Binary alloy on the flattened diamond lattice, with V₁, V₂ and V₃

The infinite flattened diamond lattice has sites (0,0,0), (1,1,1), repeated with periods (0,0,4), (2,0,2) and (0,2,2), with metric R² = 7x² + 7y² + z². Each site has an occupation n = 0 or 1, and H = Σ V nᵢnⱼ, counting each pair once, with couplings labelled by symmetry class. A solute atom has n = 1, and a host atom n = 0.

class | R² | example | pairs per site
1 | 15 | (0,0,0) to (1,1,1) | 2
2 | 16 | (0,0,0) to (0,0,4) | 1
3 | 23 | (0,0,0) to (−1,1,3) | 2

Bound the least energy per site E₀ at each concentration θ from 0 to 1/2, for (V₁, V₂, V₃) = (6, 1, −1), (5, −1, −3), (10, 6, 1), (4, 4, 1) and (5, 4, 1).

With spatial averages θ = ⟨n⟩ and P = ⟨nᵢnⱼ⟩, the energy per site is E = 2V₁P₁ + V₂P₂ + 2V₃P₃. An inequality that holds in every state of a small cluster can be averaged over all the cluster's symmetry images. That makes it a linear constraint on these moments in any configuration, periodic or not. Below, a, b, c, … are the values on a cluster's sites, in order, and brackets give the classes of their pairs. Coexisting domains of two structures attain the chord between their points (θ, E). Kanamori's method proves a chord to be E₀ by writing E minus the chord as a sum of nonnegative terms.

For (6, 1, −1), E = 12P₁ + P₂ − 2P₃. A search of periodic cells suggests these structures, with moments (θ, P₁, P₂, P₃):
I: the pure host; (0, 0, 0, 0); E = 0
II: solute atoms only where z ≡ 0 mod 3 (6-site cell, space group I4₁/amd); (1/3, 0, 0, 1/3); E = −2/3
III: solute atoms only where z ≡ 0, 2 mod 5 (10-site cell, space group I4₁/amd); (2/5, 0, 0, 1/5); E = −2/5
IV: solute atoms only where x ≡ 0 mod 2 (2-site cell, space group I-4m2); (1/2, 0, 1/2, 0); E = 1/2

On the pair a (0,0,0), b (−1,1,3) [in class 3], L₁ = ⟨b(1−a)⟩ = θ − P₃ ≥ 0.
Chord I–II is exact, as E + 2θ = 2L₁ + 12P₁ + P₂ ≥ 0.
On the tetrahedron a (2,0,2), b (1,−1,−1), c (0,0,0), d (1,1,1) [bc, cd, da in class 1; ab in 3], one of a = b, b ≠ c, c ≠ d, d ≠ a must fail. Their failure rates obey (2θ − 2P₃) + 3(1 − 2θ + 2P₁) ≥ 1, or L₂ = 1 − 2θ + 3P₁ − P₃ ≥ 0.
Chord II–III is exact, as E − (4θ − 2) = 2L₂ + 6P₁ + P₂ ≥ 0.
On (0,0,0), (1,1,1), (0,0,4) [ab in 1; ac in 2; bc in 3], the integer N = a+b+c has ⟨N⟩ = 3θ and ⟨N²⟩ = 3θ + 2P₁ + 2P₂ + 2P₃, so (N−1)(N−2) ≥ 0 gives L₃ = 1 − 3θ + P₁ + P₂ + P₃ ≥ 0.
Chord III–IV is exact, as E − (9θ − 4) = 3L₂ + L₃ + 2P₁ ≥ 0.

The formation energies E − 11θ are −13/3 (II), −24/5 (III) and −5 (IV). A linear program at fixed θ also bounds E₀, starting from the range that the one-site moment leaves each term alone (Fréchet's inequalities). The table gives its bound at the θ of II, III and IV as larger clusters are admitted, and the worst gap there, relative to the 9/4 by which IV beats a random arrangement with the same θ, which has E = 11/4.

θ | 1/3 | 2/5 | 1/2 | gap
each term alone (Fréchet) | −2/3 | −4/5 | −1 | 67%
plus L on ≤ 3 sites | −2/3 | −4/5 | −1 | 67%
plus L on ≤ 4 sites | −2/3 | −2/5 | 1/2 | 0

For (5, −1, −3), E = 10P₁ − P₂ − 6P₃. The candidates are:
I: θ = 0, E = 0
II: θ = 1/3, E = −2
V: host atoms only where z ≡ 0 mod 3 (6-site cell, space group I4₁/amd); (2/3, 1/3, 1/3, 2/3); E = −1

On the sites of L₃, (a+b−c)(a+b−c−1) ≥ 0 gives L₄ = θ + P₁ − P₂ − P₃ ≥ 0.
Chord I–II is exact, as E + 6θ = 5L₁ + L₄ + 9P₁ ≥ 0.
Chord II–V is exact, as E − (3θ − 3) = 2L₁ + 3L₂ + L₄ ≥ 0.
At θ = 1/3 the linear program's bound, with Fréchet's inequalities always kept, drops from −2 to −7/3 without L₄. No other single L matters there.

For (10, 6, 1), E = 20P₁ + 6P₂ + 2P₃. The candidates are:
I: θ = 0, E = 0
VI: solute atoms only where z ≡ 0, 2 mod 7 (14-site cell, space group I4₁/amd); (2/7, 0, 0, 0); E = 0
III: θ = 2/5, E = 2/5
IV: θ = 1/2, E = 3

Chord I–VI is exact, as E = 20P₁ + 6P₂ + 2P₃ ≥ 0.
On a (0,0,0), b (1,1,1), c (2,0,2), d (0,0,4), e (1,1,5), add these lines, whose means follow the arrows:
  −c − 2(b + d + e) → −7θ
  2(bc + de) → 4P₁
  2be + ad → 3P₂
  2(bd + ce) → 4P₃
  cd − ac → 0, in a further class 4, with R² = 32
Over 2⁵ states the least sum is −2, so L₅ = 2 − 7θ + 4P₁ + 3P₂ + 4P₃ ≥ 0.
Chord VI–III is exact, as E − ((7/2)θ − 1) = (1/2)L₅ + 18P₁ + (9/2)P₂ ≥ 0.
Chord III–IV is exact, as E − (26θ − 10) = 4L₂ + 6L₃ + 2P₁ ≥ 0.
The formation energies E − 28θ are −8 (VI), −54/5 (III) and −11 (IV).

For (4, 4, 1), E = 8P₁ + 4P₂ + 2P₃. The candidates are:
I: θ = 0, E = 0
VI: θ = 2/7, E = 0
III: θ = 2/5, E = 2/5
VII: solute atoms only where x + y − z ≡ 0, 5 mod 8 (4-site cell, space group C2/m); (1/2, 1/8, 0, 3/8); E = 7/4

Chord I–VI is exact, as E = 8P₁ + 4P₂ + 2P₃ ≥ 0.
Chord VI–III is exact, as E − ((7/2)θ − 1) = (1/2)L₅ + 6P₁ + (5/2)P₂ ≥ 0.
Chord III–VII is exact, as E − ((27/2)θ − 5) = (3/2)L₂ + (7/2)L₃ + (1/2)P₂ ≥ 0.
The formation energies E − 14θ are −4 (VI), −26/5 (III) and −21/4 (VII).

For (5, 4, 1), E = 10P₁ + 4P₂ + 2P₃. The candidates are:
I: θ = 0, E = 0
VI: θ = 2/7, E = 0
III: θ = 2/5, E = 2/5
VIII: host atoms only where z ≡ 0, 2 mod 5 (10-site cell, space group I4₁/amd); (3/5, 1/5, 1/5, 2/5); E = 18/5

Chord I–VI is exact, as E = 10P₁ + 4P₂ + 2P₃ ≥ 0.
Chord VI–III is exact, as E − ((7/2)θ − 1) = (1/2)L₅ + 8P₁ + (5/2)P₂ ≥ 0.
Chord III–VIII is exact, as E − (16θ − 6) = 2L₂ + 4L₃ ≥ 0.
The formation energies E − 16θ are −32/7 (VI), −6 (III) and −6 (VIII).

The searches whose results were kept took 0.04 s, with candidate clusters and inequalities already listed.